A two-dimensional exciton moving across a magnetic field

An electron and a hole with mass ratio m_h/m_e = 1 have pseudomomentum K = 0.5 across a field B = 1, which puts their guiding centres K/B = 0.5 apart. In units with reduced mass and Coulomb coupling 1, their relative motion has H = ½p² + 0.125(x − 0.5)² + 0.125y² − 1/r. Enclose E, the lowest level with even parity under y → −y, in the 2D continuum.

Bounds, including intermediate ones, are rounded outwards (lower ones down, upper ones up), and each ε up to which W ≥ 0 is proved is rounded down. Gaps and percentages come from the printed numbers.

Expanded, H = H₀ − 1/r with H₀ = ½p² + 0.125r² − 0.125x + 0.03125. Its normal modes have Ω = 0.5 along x; Ω = 0.5 along y. So its spectrum in the sector starts at E₀ = 0.5.

Dropping the harmonic terms leaves the Coulomb level n = 1/2, so E ≥ −2. Giving 0.49p² to the attraction puts its level n = 1/2 at −2/0.98. Then H₀ − 0.49p² starts at 0.5·√0.02 ≥ 0.070. Together, E ≥ −1.971. From above, the trial function e^(−λr) with n, abs(m) = 1/2, 0 has ⟨H⟩ = 0.5λ² − 2λ + 0.03125 + 0.1875/λ², and λ = 2 gives E ≤ −1.921.

To prove E ≥ ε, show that H − ε has no negative eigenvalue. For a share t of the kinetic energy, write H − ε = [t(p² + λ²)/2 − 1/r] + W. The bracket is diagonal in the Sturmians, which are Coulomb functions with the common exponent λ and ⟨1/r⟩ = 1. Its entries are tλn − 1, with n = radial nodes + |m| + ½, so only the first few are negative. If W ≥ 0, then W ≥ WP(PWP)⁻¹PW for any projector P (Aronszajn), and with P on a few Sturmians that leaves a finite matrix. For one function φ, with w = ⟨s, Wφ⟩ on each Sturmian s, the determinant changes sign, so that one negative eigenvalue is lifted, if ⟨φ, Wφ⟩ + Σw²/(tλn − 1) < 0. Sturmians left out of a table have w = 0.

Take t = 0.87, λ = 2.2 and ε = −1.926. Then H₀ − 0.435p² starts at 0.5·√0.13 ≥ 0.18027. That is at least ε + tλ²/2 = 0.1794, so W ≥ 0. For the single Sturmian φ with n, abs(m) = 1/2, 0,
  Wφ = [0.143/r − 0.46275 + 0.125r² − 0.125x]φ.
The table has each operator's element between s and φ at λ = 1. By scaling, w is their sum with the weights −0.46275/2.2 ≈ −0.21034, 0.125/2.2³ ≈ 0.011739 and −0.125/2.2² ≈ −0.025826, plus 0.143 for s = φ.
s (n, abs(m)) | overlap | r² | x | w | tλn − 1 | w²/(tλn − 1)
1/2, 0 | 1/2 | 3/4 | 0 | 0.04663 | −0.043 | −0.05057
3/2, 0 | −1/2 | −9/4 | 0 | 0.07876 | 1.871 | 0.003315
3/2, 1 | 0 | 0 | 3/4 | −0.01937 | 1.871 | 2.0e-4
5/2, 0 | 0 | 9/4 | 0 | 0.02641 | 3.785 | 1.8e-4
5/2, 1 | 0 | 0 | −√3/4 | 0.01118 | 3.785 | 3.3e-5
7/2, 0 | 0 | −3/4 | 0 | −0.008804 | 5.699 | 1.4e-5
The last column and ⟨φ, Wφ⟩ = 0.04663 add up to −2.0e-4 < 0. That lifts the bracket's only negative entry, so E ≥ −1.926.

Now P takes all Sturmians with n ≤ N. The upper bound is Rayleigh–Ritz's in the same shells, with its own λ, and both are checked in interval arithmetic.
N | functions | λ | t | lower | upper | gap/binding | seconds, given λ
1/2 | 1 | 2.1 | 0.932 | −1.92509 | −1.9218 | 0.0014 | 0.02
3/2 | 3 | 1.8 | 0.99997 | −1.924989 | −1.92486 | 5.3e-5 | 0.01
5/2 | 6 | 2.1 | 0.932 | −1.9249669 | −1.924934 | 1.4e-5 | 0.02
9/2 | 15 | 2.1 | 0.93 | −1.92496393 | −1.92496356 | 1.5e-7 | 0.01
The binding energy obeys 2.42496356 ≤ E₀ − E ≤ 2.42496393, and relative gaps use its lower end. The earlier lower bounds fall short of the best upper one by 3.1% (free atom), 1.9% (shared kinetic energy) and 0.043% (one-function projection).

Perturbation theory from −2 adds 5/64 at first order, and −0.002426 (|m| = 0) and −0.001282 (|m| = 1) at second order. Its total, −1.925583, is below the best lower bound by 0.026% of the binding energy.

At N = 5/2 and λ = 2.1, a small t leaves more Sturmians with tλn < 1, and a large t makes W ≥ 0 fail sooner:
t | 1/(tλ) | W ≥ 0 is proved up to ε = | lower
0.09 | 5.29 | 0.278 | none found
0.2 | 2.38 | 0.006 | −1.92563
0.5 | 0.952 | −0.749 | −1.925041
0.932 | 0.511 | −1.9247 | −1.9249669
0.96 | 0.496 | −2.0168 | −2.0169

The best Ritz function's moments (uncertified), with the first trial's in brackets, are ⟨1/r⟩ ≈ 4.08 (4.00), ⟨x²⟩ ≈ 0.173 (0.188), ⟨y²⟩ ≈ 0.173 (0.188) and ⟨x⟩ ≈ 0.0169 (0). The weights of abs(m) = 0, 1 and 2 are 0.99955, 4.4e-4 and 2.8e-7.

Varying K/B, which leaves E₀ the same:
K/B | binding at least | at most
0.05 | 2.4548 | 2.4549
0.3 | 2.4442 | 2.4443
0.5 | 2.4249 | 2.4250
0.65 | 2.4040 | 2.4042

The sector's lowest level of H + gx is concave in g, and its slope is the mean ⟨x⟩. So the chords between lower bounds at ±g and E ≤ −1.92496356 enclose that mean.
g | lower at g | lower at −g | mean ≥ | ≤
0.04 | −1.92439666 | −1.92574937 | 0.0141 | 0.0197
0.004 | −1.92489742 | −1.92503263 | 0.01653 | 0.01727
0.0004 | −1.92495718 | −1.92497070 | 0.0159 | 0.0179
The exciton's velocity is dE/dK = 0.25·(0.5 − ⟨x⟩), so 0.12068 ≤ dE/dK ≤ 0.12087, against 0.125 without the field.